Electrons at fillings 2/11, 1/3 and 3/7 of graphene's N = 3 Landau level, between two metal gates

Spin-polarized electrons on the infinite plane are confined to graphene's N = 3 Landau level, with ν particles per flux quantum. Lengths are in magnetic lengths ℓ, and energies in e²/ℓ. Metal planes lie at distance 0.5 on both sides. The pair potential is v(r) = Σⱼ (−1)ʲ/√(r² + j²), summed over all integers j, with transform v̂(k) = 2π tanh(0.5k)/k. The level's form factor is F = 1 − (5/4)x + (1/4)x² − (1/96)x³, with x = k². We bound ε, the least interaction energy per particle less the uniform mean field, in this projected model.

Bounds are rounded outwards: lower ones and their terms down, and upper ones (the trial states' energies) up. Gaps and percentages come from the printed numbers.

The guiding centres Rⱼ have a structure factor s = ⟨|Σⱼ exp(ik·Rⱼ)|²⟩/N ≥ 0, averaged over angles and without the mean density's peak. Write x = k² and [f] = ∫s f exp(−x/2) dx. A particle has on average aₘ = 2ν − 2(−1)ᵐ + [Lₘ] ≥ 0 partners of relative angular momentum m, with Laguerre's Lₘ(x). The statistics make aₘ = 0 for even m. With U = (1 − (5/4)x + (1/4)x² − (1/96)x³)² v̂/(4π), ε = ε₀ + [U]/2, where ε₀ = −½∫U exp(−x/2) dx = −0.09443, rounded down. Since s ≥ 0, any W ≤ U has [W] ≤ [U]. A certificate is a W whose moment the constraints bound from below. Interval arithmetic proves each inequality for all x > 0.

Those are the pair constraints. For three-fermion operators O, ⟨O†O + OO†⟩ ≥ 0 gives matrix conditions on the same unknowns. T2 is for a pair with odd m and a hole with angular momentum j about it, up to some m + j. Its diagonal is aₘ/4 + [ψ] ≥ 1, where ψ = 2(i!/(i + l)!) xˡ Lᵢ⁽ˡ⁾(x)² exp(−x/2), i = min(m, j) and l = |m − j|. T1 is for three particles, up to some total angular momentum, and starts with 3a₁ + a₃ ≥ 16 − 16/(3ν).

ν = 2/11. Use T2 for m = 5 and j = 3, with ψ = (1/10)x²(10 − 10x + (5/2)x² − (1/6)x³)² exp(−x/2).
W = 0.0569L₀ + 0.0014L₁ + 0.0254L₂ + 0.0146L₃ + 0.0305L₄ + 0.029275L₅ + 0.0156L₆ + 0.0026L₇ + 0.0019ψ = 0.176275 − 0.476175x + 0.83355x²/2 − 0.83235x³/6 + 0.501875x⁴/24 − 0.177475x⁵/120 + 0.0338x⁶/720 − 0.0026x⁷/5040 + 0.0019ψ ≤ U

x | 0.5 | 1.3 | 2 | 4.4 | 5.6 | 7 | 10 | 15
U | 0.04568 | 0.01148 | 0.07325 | 0.05579 | 0.00002 | 0.1409 | 1.381 | 1.385
W | 0.02746 | 0.01140 | 0.07192 | 0.05568 | −0.00003 | 0.1400 | 1.377 | 1.218

So [W] = 0.16295 − 0.35255ν + 0.0014a₁ + 0.0146a₃ + 0.0288a₅ + 0.0026a₇ + 0.0019(a₅/4 + [ψ] − 1), and ε ≥ −0.09443 + 0.04942 = −0.04501.

ν = 1/3. Use T2 for m = 3 and j = 2, with ψ = (2/3)x(3 − 3x + (1/2)x²)² exp(−x/2). The optimum with pair constraints alone violates it, with a₃/4 + [ψ] = 0.835.
W = 0.04767L₀ + 0.01896L₂ + 0.01304L₃ + 0.02677L₄ + 0.02355L₅ + 0.01183L₆ + 0.00117L₇ + 0.01304ψ = 0.14299 − 0.38104x + 0.65622x²/2 − 0.63317x³/6 + 0.36292x⁴/24 − 0.1191x⁵/120 + 0.02002x⁶/720 − 0.00117x⁷/5040 + 0.01304ψ ≤ U

x | 0.5 | 1 | 2 | 4.4 | 7.2 | 10 | 15
U | 0.04568 | 0.00003 | 0.07325 | 0.05579 | 0.1867 | 1.381 | 1.385
W | 0.03116 | 0.00001 | 0.06746 | 0.05575 | 0.1867 | 1.376 | 1.366

So [W] = 0.14798 − 0.28598ν + 0.00978a₃ + 0.02355a₅ + 0.00117a₇ + 0.01304(a₃/4 + [ψ] − 1), and ε ≥ −0.09443 + 0.02632 = −0.06811.

ν = 3/7. Use T2 for m = 1 and j = 1, with ψ = 2(1 − x)² exp(−x/2). The optimum with pair constraints alone violates it, with a₁/4 + [ψ] = 0.778.
W = 0.03198L₀ + 0.0075025L₁ + 0.01487L₂ + 0.01958L₄ + 0.02169L₅ + 0.01162L₆ + 0.00116L₇ + 0.03001ψ = 0.1084025 − 0.3018525x + 0.54791x²/2 − 0.56822x³/6 + 0.34293x⁴/24 − 0.11577x⁵/120 + 0.01974x⁶/720 − 0.00116x⁷/5040 + 0.03001ψ ≤ U

x | 0.5 | 1.2 | 2 | 4 | 5.5 | 7 | 13.3
U | 0.04568 | 0.00568 | 0.07325 | 0.08462 | 0.00037 | 0.1409 | 2.178
W | 0.02668 | 0.00565 | 0.06444 | 0.07491 | 0.00032 | 0.1300 | 2.176

So [W] = 0.125405 − 0.216805ν + 0.02169a₅ + 0.00116a₇ + 0.03001(a₁/4 + [ψ] − 1), and ε ≥ −0.09443 + 0.01624 = −0.07819.

Upper bounds come from Hartree–Fock states. Uniform occupation gives νε₀, and each density wave adds its direct energy less its exchange. Laughlin's 1/p state has aₘ = 0 for m < p, so its energy is at most the largest that the constraints then allow. Each crystal starts as named and is iterated towards self-consistency, which changes its pattern where marked. Two crystals that converged poorly are left out.

State | ν = 2/11 | ν = 1/3 | ν = 3/7
uniform occupation | −0.0171 | −0.0314 | −0.0404
stripes | −0.0324 (period 6.1) | −0.0504 (period 6.5) | −0.0588 (period 6.8)
triangular Wigner crystal | −0.0335 | −0.0298 (relaxed to another pattern) | –
triangular crystal of 2-particle bubbles | −0.0369 | −0.0479 | −0.0483 (partly rearranged)
triangular crystal of 3-particle bubbles | −0.0279 | −0.0541 | −0.0574
Laughlin fluid | 0.0228 (1/5 with quasiholes) | −0.0040 (1/3) | –
triangular crystal of 4-particle bubbles | – | −0.0489 | −0.0573
triangular crystal of 5-particle bubbles | – | −0.0416 | −0.0545
domains of Laughlin's 1/3 and 2/3 | – | – | −0.0109

Optimized lower bounds follow, first from the pair constraints up to a given m, and last with one group of them left out.

Constraints | ν = 2/11 | ν = 1/3 | ν = 3/7 | Time
s ≥ 0 alone | −0.0945 | −0.0945 | −0.0945 | –
m ≤ 1 | −0.0945 | −0.0945 | −0.0945 | 0.09 s
m ≤ 3 | −0.0945 | −0.0945 | −0.0945 | 0.07 s
m ≤ 5 | −0.0760 | −0.0854 | −0.0898 | 0.04 s
m ≤ 7 | −0.0451 | −0.0695 | −0.0805 | 0.05 s
m ≤ 11 | −0.0444 | −0.0692 | −0.0790 | 0.06 s
m ≤ 15 | −0.0444 | −0.0690 | −0.0790 | 0.08 s
m ≤ 19 | −0.0443 | −0.0690 | −0.0790 | 0.1 s
pairs and T1 to 15 | −0.0443 | −0.0690 | −0.0739 | 0.2 s
pairs and T2 to 4 | −0.0443 | −0.0674 | −0.0772 | 0.1 s
pairs and T2 to 10 | −0.0442 | −0.0641 | −0.0727 | 0.3 s
pairs and T1 to 15 and T2 to 16 | −0.0437 | −0.0639 | −0.0699 | 0.8 s
m ≤ 19 without the statistics' zeros | −0.0444 | −0.0693 | −0.0798 | –
m ≤ 19 without aₘ ≥ 0 | −0.0928 | −0.0931 | −0.0933 | –

With gaps relative to the best trial state's gain over uniform occupation:
At ν = 2/11, −0.0437 ≤ ε ≤ −0.0369 (34%); T1 and T2 close 8.1% of the gap that pairs leave.
At ν = 1/3, −0.0639 ≤ ε ≤ −0.0541 (43%); T1 and T2 close 34% of the gap that pairs leave.
At ν = 3/7, −0.0699 ≤ ε ≤ −0.0588 (60%); T1 and T2 close 45% of the gap that pairs leave.

The first amplitudes at the relaxations' optima are uncertified, and 0 means under 0.0005.

m | 1 | 3 | 5 | 7
pseudopotential Vₘ | 0.0158 | 0.0227 | 0.0337 | 0.00495
ν = 2/11: aₘ with pair constraints | 0 | 0 | 0 | 0
with T1 and T2 | 0.10 | 0 | 0 | 0
in the best trial state | 1.00 | 0.001 | 0.01 | 0.09
ν = 1/3: aₘ with pair constraints | 1.58 | 0 | 0 | 0.09
with T1 and T2 | 1.33 | 0.32 | 0 | 1.83
in the best trial state | 1.51 | 0.60 | 0.45 | 0.94
ν = 3/7: aₘ with pair constraints | 2.06 | 0.31 | 0 | 3.08
with T1 and T2 | 1.71 | 0.98 | 0.30 | 2.91
in the best trial state | 1.83 | 1.03 | 1.07 | 1.41